Delsarte–Yudin bounds for 47 particles on a circle with the dome-shaped repulsion max(0, 1 − (r/0.8)²)²

N = 47 classical particles lie on the unit circle in ℝ², and r is the chord between two. The energy E sums max(0, 1 − (r/0.8)²)² over all 1081 pairs, and E₀ is its minimum. Particles may coincide.

Bounds are rounded outwards (lower ones down, upper ones up). Gaps and the slack on the trial come from the printed bounds, and shares of the slack are rounded so that they add up.

Write max(0, 1 − (r/0.8)²)² as f(t), with t = x·y = 1 − r²/2. For a pair at the angle θ put P_k(t) = cos kθ. By the addition theorem, each structure factor S_k = 1 + (2/47) Σ_pairs P_k(t) is a sum of squares. For h = Σ c_k P_k,
E = 1104.5 c₀ − 23.5 h(1) + Σ_pairs (f − h) + 23.5 Σ_(k≥1) c_k S_k,
so E₀ ≥ 1104.5 c₀ − 23.5 h(1) if h ≤ f and c₁, c₂, … ≥ 0. Numerically f = 0.137 + 0.262 P₁ + 0.227 P₂ + 0.176 P₃ + 0.119 P₄ + 0.0677 P₅ + 0.0277 P₆ + 0.00255 P₇ − 0.00866 P₈ − 0.00972 P₉ − 0.00559 P₁₀ + … The negative P₈ term rules out h = f.

Linear programs find h, and interval arithmetic proves h ≤ f. The dual optimum (uncertified) gives a particle w partners at each contact point t, and its first negative S_k shows the least degree worth trying next. Up to degree 2 nothing beats h = 0 noticeably.
degree | t (w) with w ≥ 0.01 | f(t) | lower bound | next S_k ≤ −0.002 (k ≤ 47) | seconds
3 | −0.71 (23.3), 0.688 (22.7) | 0, 0.001 | 0.3 | S₄ = −45 | 0.1
4 | −1 (9.4), −0.316 (18.7), 0.792 (18) | 0, 0, 0.123 | 52.0 | S₅ = −45 | 0.09
5 | −0.87 (15.4), −0.032 (15.2), 0.812 (13.5), 1 (1.9) | 0, 0, 0.17, 1 | 99.1 | S₆ = −39 | 0.07
7 | −0.956 (9.1), −0.588 (10.2), 0.082 (10.9), 0.732 (11.2), 1 (4.6) | 0, 0, 0, 0.026, 1 | 115.43 | S₁₀ = −17 | 0.07
10 | −1 (4.1), −0.881 (6.5), −0.551 (9), 0.087 (10.7), 0.732 (11.2), 1 (4.6) | 0, 0, 0, 0, 0.026, 1 | 115.51 | S₁₁ = −14 | 0.1
14 | −1 (3.8), …, 0.051 (10), 0.338 (1.1), 0.731 (11), 1 (4.7) | 0, …, 0, 0, 0.025, 1 | 115.95 | S₁₅ = −12 | 0.1
47 | −0.983 (6), …, 0.092 (9.7), 0.446 (0.75), 0.739 (10.8), 1 (4.6) | 0, …, 0, 0, 0.034, 1 | 116.176 | – | 0.6

The best of 300 descents puts the particles on 8 sites, to within r = 0.02: 7 sites holding 6 and 1 site holding 5. Pairs of sites lie at t = −1 (×1), −1.000 (×3), −0.711 (×4), −0.706 (×2), −0.700 (×2), −0.004 (×5), 0.004 (×2), 0.011 (×1), 0.706 (×6), 0.711 (×2). Its S_k start 0.017, 0.018, 0.019, 0.021, 0.025, 0.034, 0.067, 47, 4.7×10⁻⁶, 0.0061. Its verified energy gives 116.176 ≤ E₀ ≤ 116.968. Random positions average 148.56, so the correlation energy (the amount that the upper bound saves) is 31.59. Relative to the correlation energy, the gap is 369% at degree 3, 206% at 4, 57% at 5, 4.9% at 7, 4.6% at 10, 3.2% at 14 and 2.5% at 47.

A short certificate is exactly
h = 0.12565 + 0.2452 P₁ + 0.2216 P₂ + 0.1788 P₃ + 0.1238 P₄ + 0.0697 P₅ + 0.0286 P₆ + 0.0064 P₇,
with h ≤ f proved on 16 subintervals. It has h(1) = 0.99975 against f(1) = 1, so E₀ ≥ 115.28. Its slack on the trial is 1.69. From unrounded values, the S_k supply 24.0% of that, including S₁ (5.8%), S₂ (5.4%), S₃ (4.7%), S₄ (3.6%) and S₅ (2.5%). The table shares out the rest, assigning the trial's pairs to the nearest local minimum of f − h.
t | P₁, P₂, P₃, P₄, P₅, P₆, P₇ | f | h | pairs | share of slack
−0.955 | −0.955, 0.824, −0.619, 0.358, −0.065, −0.234, 0.512 | 0 | −0.00019 | 138 | 3.7%
−0.59 | −0.59, −0.304, 0.948, −0.815, 0.014, 0.799, −0.957 | 0 | −0.00001 | 276 | 5.6%
0.082 | 0.082, −0.987, −0.244, 0.947, 0.399, −0.881, −0.544 | 0 | −0.00014 | 276 | 12.4%
0.732 | 0.732, 0.072, −0.627, −0.99, −0.822, −0.213, 0.509 | 0.02641 | 0.02623 | 276 | 52.6%
1 | 1, 1, 1, 1, 1, 1, 1 | 1.00000 | 0.99975 | 115 | 1.7%

The same h gives E₀ ≥ 0.062825N² − 0.499875N for every N.
N | lower | trial's sites × occupancy | upper
45 | 104.72 | 5×6 + 3×5 | 106.78
46 | 109.94 | 6×6 + 2×5 | 111.87
47 | 115.28 | 7×6 + 1×5 | 116.968
48 | 120.75 | 8×6 | 122.07
49 | 126.34 | 4×6 + 5×5 | 128.81

Must particles come close? If all pairs have r ≥ r₀, h ≤ f is only needed there, and degree 47 gives E ≥ 116.374 for r₀ = 0.02 and E ≥ 118.43 for r₀ = 0.05. The last exceeds the upper bound, so every ground state has a pair with r < 0.05.